The spin of four strongly repelling electrons on a seven-site cluster with 11 bonds

The seven sites have one orbital each, and the 11 bonds are 1–2–3–4–5, 6–7, 1–5, 2–4, 2–5, 3–5, 4–6 and 4–7. The Hamiltonian is H = −t Σ hᵢⱼ + U Σ nᵢ↑nᵢ↓, where hᵢⱼ = Σσ (c†ᵢσ cⱼσ + h.c.) hops along a bond. Here t = 1, so energies are in units of t.

This finite Hubbard model holds four electrons, and E(S) is its lowest energy with total spin S. Which spin does the ground state have at large U, and from which U on can that be proved?

Each U that suffices for the proof is rounded up, as are bounds marked ≤. Ratios come from the printed numbers.

The one-electron levels are −3.505350, −1.556507, −0.145989, 1 (twice), 1.355568 and 1.852277. The fully polarized state fills the lowest four, for an energy of −4.2078 at any U. Let T be the hopping, P project on states with no doubly occupied site, and Q = 1 − P. At U = ∞ only PTP is left.

S | multiplets in P | in Q | lowest of T | lowest of PTP
0 | 70 | 126 | −10.1237 | −6.0190
1 | 105 | 105 | −8.7132 | −5.7383
2 | 35 | 0 | −4.2078 | −4.2078

The singlet wins at U = ∞, and since that state feels no repulsion, its energy E* ≈ −6.0190 is an upper bound at every U. For another spin, let γ be the height of PTP above E*, and κ the depth of T below E*, so that Q(H − E*)Q ≥ U − κ. With B = QTP, the Schur complement shows that this spin lies above E* once U > κ + ‖B(PTP − E*)⁻¹B†‖, and more crudely once U > κ + ‖B‖²/γ. For S = 1 the crude value is about 2.6942 + 16.56/0.2807. Keeping all of QHQ gives the exact U at which the spin passes E*. Each value is rounded up and verified (0.04 s in all), and covers every larger U. S = 2 has no states in Q, and stays above E*.

S | κ | γ | ‖B‖² | U that suffices: crude | with the resolvent | with all of QHQ
1 | 2.6942 | 0.2807 | 16.56 | 61.7 | 58.7 | 52.7

So the ground state is a singlet for every U ≥ 52.7. The crude test asks for 1.17 times that, and the resolvent for 1.11 times. The singlet's own energy is lower at finite U, and an upper bound found at one U holds for all smaller U. Using it in place of E* extends the proof a step at a time.

from U | E(0) ≤ | first other spin to reach it | proved down to U
52.7 | −6.3642 | 1 | 21.6
21.6 | −6.7968 | 1 | 11.1
11.1 | −7.3492 | 1 | 5.52
5.52 | −8.1043 | 1 | 1.84
1.84 | −9.1913 | none | 0

Together these prove S = 0 for all U ≥ 0. Uncertified values of E(S) − E*, for the spins that depend on U, are:

U | S = 0 | S = 1
2 | −3.107 | −2.040
5 | −2.197 | −1.410
10 | −1.435 | −0.851
20 | −0.831 | −0.386
50 | −0.363 | −0.014
100 | −0.187 | 0.129
200 | −0.095 | 0.203

Other electron numbers N < 7 go the same way.

N | E* | other S | κ | γ | ‖B‖² | U with the resolvent | with all of QHQ
2 | −5.5646 (S = 0) | 1 | −0.5027 | 0.5027 | 0.00 | 0 | 0
3 | −6.3766 (S = 1/2) | 3/2 | −1.1688 | 1.1688 | 0.00 | 0 | 0
5 | −4.9735 (S = 1/2) | 3/2 | 2.7397 | 0.3383 | 16.28 | 48.4 | 42.4
5 | the same | 5/2 | −1.7657 | 1.7657 | 0.00 | 0 | 0
6 | −2.7571 (S = 0) | 1 | 6.5126 | 0.0441 | 20.69 | 428 | 421
6 | the same | 2 | 3.9561 | 0.3019 | 14.99 | 49.3 | 43.8
6 | the same | 3 | −0.9048 | 0.9048 | 0.00 | 0 | 0